Sturmian bounds for HeH₅⁶⁺ as a piece of the square lattice

Nuclei 1–6, of charges 1, 1, 1, 1, 1, 2, are fixed in the xy plane at (0,1), (1,0), (1,1), (1,2), (2,2) and (3,2), in units of 0.6. An electron in ℝ³, at distances r₁, …, r₆ from them, has H = −½Δ − 1/r₁ − … − 1/r₅ − 2/r₆ in atomic units. We enclose its ground energy E.

Bounds are rounded outwards (lower ones down, upper ones up), and the ratios Mv/v up for E's lower bound and down for its upper one. Gaps and percentages of −E come from the printed bounds.

The point group is Cs, and no two sites are equivalent. The table gives the distances Rᵢⱼ, the potential of the other charges Zⱼ, and ⟨H⟩ (rounded up) in each nucleus's own 1s orbital. Distances, overlaps and matrices are shown rounded, but used unrounded.
site | to 1 | to 2 | to 3 | to 4 | to 5 | to 6 | Σ Zⱼ/Rᵢⱼ | 1s energy
1 | 0 | 0.849 | 0.6 | 0.849 | 1.34 | 1.90 | 5.82 | −4.53
2 | 0.849 | 0 | 0.6 | 1.2 | 1.34 | 1.70 | 5.60 | −4.50
3 | 0.6 | 0.6 | 0 | 0.6 | 0.849 | 1.34 | 7.67 | −5.12
4 | 0.849 | 1.2 | 0.6 | 0 | 0.6 | 1.2 | 7.01 | −5.00
5 | 1.34 | 1.34 | 0.849 | 0.6 | 0 | 0.6 | 7.67 | −5.12
6 | 1.90 | 1.70 | 1.34 | 1.2 | 0.6 | 0 | 4.36 | −5.98
Site 6 gives E ≤ −5.98, and merging all 7 units of charge gives E ≥ −24.5.

In the inner product of −½Δ + k²/2, k/rᵢ = Σₙ Pᵢₙ/n, where Pᵢₙ projects on the n² Sturmians of shell n about site i (hydrogen orbitals, all with exponent k). So H ≥ −k²/2 exactly when K = Σ ZᵢPᵢₙ/n is at most k (Birman–Schwinger). Past shell N, replacing 1/n by 1/(N+1) raises K and gives a lower bound on E, while replacing it by 0 gives an upper bound. As Σₙ Pᵢₙ = 1, either leaves a finite matrix.

For N = 1, K ≤ 3.5 + ½Σ ZᵢPᵢ₁, and that sum's nonzero eigenvalues are those of Mᵢⱼ = S(Rᵢⱼ)Zⱼ, with the overlap S(R) = (1+kR)e^(−kR). For a positive v, the top one lies between the least and greatest (Mv)ᵢ/vᵢ (Collatz–Wielandt). At k = 4.6, S(0.6) = 0.238, S(0.849) = 0.099, S(1.2) = 0.026, S(1.34) = 0.015, S(1.70) = 0.0036 and S(1.90) = 0.0016. Here are M and a v:
M | 1 | 2 | 3 | 4 | 5 | 6 | v | Mv/v
1 | 1 | 0.099 | 0.238 | 0.099 | 0.015 | 0.003 | 1 | 1.476
2 | 0.099 | 1 | 0.238 | 0.026 | 0.015 | 0.007 | 1 | 1.415
3 | 0.238 | 0.238 | 1 | 0.238 | 0.099 | 0.030 | 1 | 2.002
4 | 0.099 | 0.026 | 0.238 | 1 | 0.238 | 0.052 | 1 | 1.996
5 | 0.015 | 0.015 | 0.099 | 0.238 | 1 | 0.476 | 2 | 1.898
6 | 0.002 | 0.004 | 0.015 | 0.026 | 0.238 | 2 | 3 | 2.175
So K ≤ 3.5 + 2.175/2 ≤ 4.6, and E ≥ −10.58.
For the upper bound, K ≥ Σ ZᵢPᵢ₁. At k = 2.75, S(0.6) = 0.509, S(0.849) = 0.323, S(1.2) = 0.159, S(1.34) = 0.117, S(1.70) = 0.053 and S(1.90) = 0.034. Here are M and a v:
M | 1 | 2 | 3 | 4 | 5 | 6 | v | Mv/v
1 | 1 | 0.323 | 0.509 | 0.323 | 0.117 | 0.067 | 2 | 2.940
2 | 0.323 | 1 | 0.509 | 0.159 | 0.117 | 0.107 | 2 | 2.771
3 | 0.509 | 0.509 | 1 | 0.509 | 0.323 | 0.234 | 3 | 2.930
4 | 0.323 | 0.159 | 0.509 | 1 | 0.509 | 0.317 | 3 | 2.931
5 | 0.117 | 0.117 | 0.323 | 0.509 | 1 | 1.018 | 4 | 2.759
6 | 0.034 | 0.053 | 0.117 | 0.159 | 0.509 | 2 | 4 | 2.759
So K reaches 2.759 ≥ 2.75, and E ≤ −3.78125.

More shells, with k tuned, give these bounds in interval arithmetic. Only functions invariant under Cs are needed, as the ground state is positive.
N | functions | tail 7/(N+1) | lower | upper | gap/(−E) | time
1 | 6 | 7/2 | −10.5 | −3.8 | 93% | 30 ms
2 | 24 | 7/3 | −7.88 | −5.65 | 31% | 20 ms
3 | 60 | 7/4 | −7.41 | −6.71 | 9.7% | 30 ms
4 | 120 | 7/5 | −7.31 | −7.07 | 3.3% | 40 ms
6 | 336 | 1 | −7.265 | −7.209 | 0.77% | 0.2 s
8 | 720 | 7/9 | −7.256 | −7.233 | 0.32% | 0.9 s
11 | 1716 | 7/12 | −7.2511 | −7.2421 | 0.12% | 3.6 s
From N = 6 to 11 the gap falls like N^−3.0. The upper bound passes site 6's −5.98 by N = 3. An uncertified Ritz calculation in 303 Gaussians gives −7.2476.

A cut only misprices the weight beyond it. Here, uncertified, are the N = 11 trial state's weights ⟨Pᵢₙ⟩ in percent, the Gaussians' ⟨1/rᵢ⟩ = −∂E/∂Zᵢ, and the same derivative of the N = 2 lower bound.
site | n=1 | 2 | 3 | 4 | 5 | n>5 | ⟨1/rᵢ⟩ | at N=2
1 | 11.2 | 28.9 | 30.2 | 15.8 | 6.6 | 7.3 | 1.05 | 1.20
2 | 9.2 | 27.1 | 33.1 | 18.2 | 6.1 | 6.3 | 1.01 | 1.18
3 | 38.1 | 35.0 | 17.1 | 5.4 | 1.8 | 2.6 | 1.59 | 1.52
4 | 34.6 | 42.8 | 15.6 | 3.7 | 1.4 | 1.9 | 1.57 | 1.55
5 | 45.7 | 35.1 | 14.5 | 2.9 | 0.7 | 1.1 | 1.74 | 2.04
6 | 24.2 | 27.9 | 26.1 | 14.1 | 4.4 | 3.3 | 1.31 | 2.33
So ⟨−½Δ⟩ ≈ −7.248 + 1.05 + 1.01 + 1.59 + 1.57 + 1.74 + 2×1.31 ≈ 2.3. Cutting only some sites from 8 shells to 2 drops the lower bound from −7.256 to −7.415 for {6} (2.2% of −E), −7.371 for {1} (1.6%), −7.365 for {2} (1.5%), −7.295 for {3} (0.54%), −7.284 for {4} (0.39%) and −7.273 for {5} (0.23%).

Changing the charge of {1}, at N = 8:
charge | E
0.25 | [−6.551, −6.527]
0.5 | [−6.771, −6.746]
0.75 | [−7.004, −6.980]
1 | [−7.256, −7.233]
1.25 | [−7.531, −7.509]
1.5 | [−7.838, −7.814]
E is concave in it, with slope −⟨1/r₁⟩. So the chords from 1 to 0.5 and 1.25 prove 0.92 ≤ ⟨1/r₁⟩ ≤ 1.20.